Frustrating spins 2 and 5/2 on an edge-capped tetrahedron

Sites 1, 2, 3, 4 have spin s = 2; site 5 has spin s = 5/2. H = Σ J Sᵢ·Sⱼ over 8 bonds:
J = 3 on 1–2, 1–3, 1–4
J = 1 on 1–5
J = x on 2–3, 2–4, 2–5, 3–4
As x rises from 0, bound the first point x* at which the ground state's total spin changes.

Bounds are rounded outwards (lower ones down, upper ones up), and the intercepts and slopes of the states' lines are rounded up. Percentages come from the printed bounds.

Write H = A + xB. For x ≤ 0, Lieb–Mattis applies to the sublattices {1} and {2,3,4,5}, of spins 2 and 3×2 + 5/2 = 17/2, so S = 13/2. Let E be the lowest energy with S = 13/2, and F that of the other 10 sectors. Certified diagonalization (<0.1 s) gives, at x = 0:
S | multiplets | energy ≥ | slope ⟨B⟩ ≤
5/2 | 75 | −38.274 | 7.495
7/2 | 76 | −39.928 | 9.266
9/2 | 67 | −41.883 | 11.440
11/2 | 52 | −44.078 | 13.992
13/2 | 35 | −46.463 | 16.904
15/2 | 20 | −28.763 | 16.857
17/2 | 10 | −8.324 | 16.860
19/2 | 4 | 14.915 | 16.909
The 3 sectors left out have energy ≥ −37.001.

Split B into solvable pieces, with S(…) summing spins:
  0.5 S(2,3,4)² ≥ 0
  S₂·S₅ ≥ −2×(5/2 + 1) = −7
Subtract the squares' s(s+1) terms, 1.5×6 = 9. So B ≥ −7 − 9 = −16. By Weyl, F ≥ −44.078 − 16x while E's state at x = 0 gives E ≤ −46.462 + 16.904x, so x* ≥ 2.384/32.904 ≥ 0.0724.

E and F are concave, so they lie above their chords and below their states' lines ⟨A⟩ + x⟨B⟩. The spin holds while one of E's lines is under F's chords, and has changed once one of F's lines is under E's chords. A coarse scan first finds the spin changed at x = 1, so start there.
x = 1: E ≥ −29.594 with line −46.407 + 16.814x, and F ≥ −35.657 (S = 7/2) with line −32.022 − 3.633x.
  −46.462 + 16.904x minus F's chord is −2.384 at 0 and 6.099 at 1, so x* ≥ 1×2.384/8.483 ≥ 0.28.
  −32.022 − 3.633x minus E's chord is 14.441 at 0 and −6.061 at 1, so x* ≤ 1×14.441/20.502 ≤ 0.71.
x = 0.5: E ≥ −38.018 with line −46.454 + 16.874x, and F ≥ −37.704 (S = 11/2) with line −43.178 + 10.952x.
  [0, 0.5] is safe: at worst, at 0.5, −38.017 < −37.704.
  −46.454 + 16.874x minus F's chord is −0.313 at 0.5 and 6.077 at 1, so x* ≥ 0.5 + 0.5×0.313/6.39 ≥ 0.524.
  −43.178 + 10.952x minus E's chord is 0.316 at 0.5 and −2.632 at 1, so x* ≤ 0.5 + 0.5×0.316/2.948 ≤ 0.554.
x = 0.57: E ≥ −36.8364 with line −46.4509 + 16.8678x, and F ≥ −36.9552 (S = 11/2) with line −42.8994 + 10.4286x.
  −46.4509 + 16.8678x minus F's chord is −0.313 at 0.5 and 0.118946 at 0.57, so x* ≥ 0.5 + 0.07×0.313/0.431946 ≥ 0.5507.
  −42.8994 + 10.4286x minus E's chord is 0.3329 at 0.5 and −0.118698 at 0.57, so x* ≤ 0.5 + 0.07×0.3329/0.451598 ≤ 0.5517.

So 0.5507 ≤ x* ≤ 0.5517. The width is 0.18% of the lower end, and Weyl's bound reached 13% of that end. To first order in x, S = 11/2 would cross at (−44.078 + 46.463)/(16.904 − 13.992) ≈ 0.819. Classical spins start to cant near 0.563. Further diagonalization finds a ground state with S = 11/2 at x = 0.553; S = 7/2 at x = 1; S = 5/2 at x = 1.5, 2 and 3; S = 3/2 at x = 5; S = 1/2 at x = 10.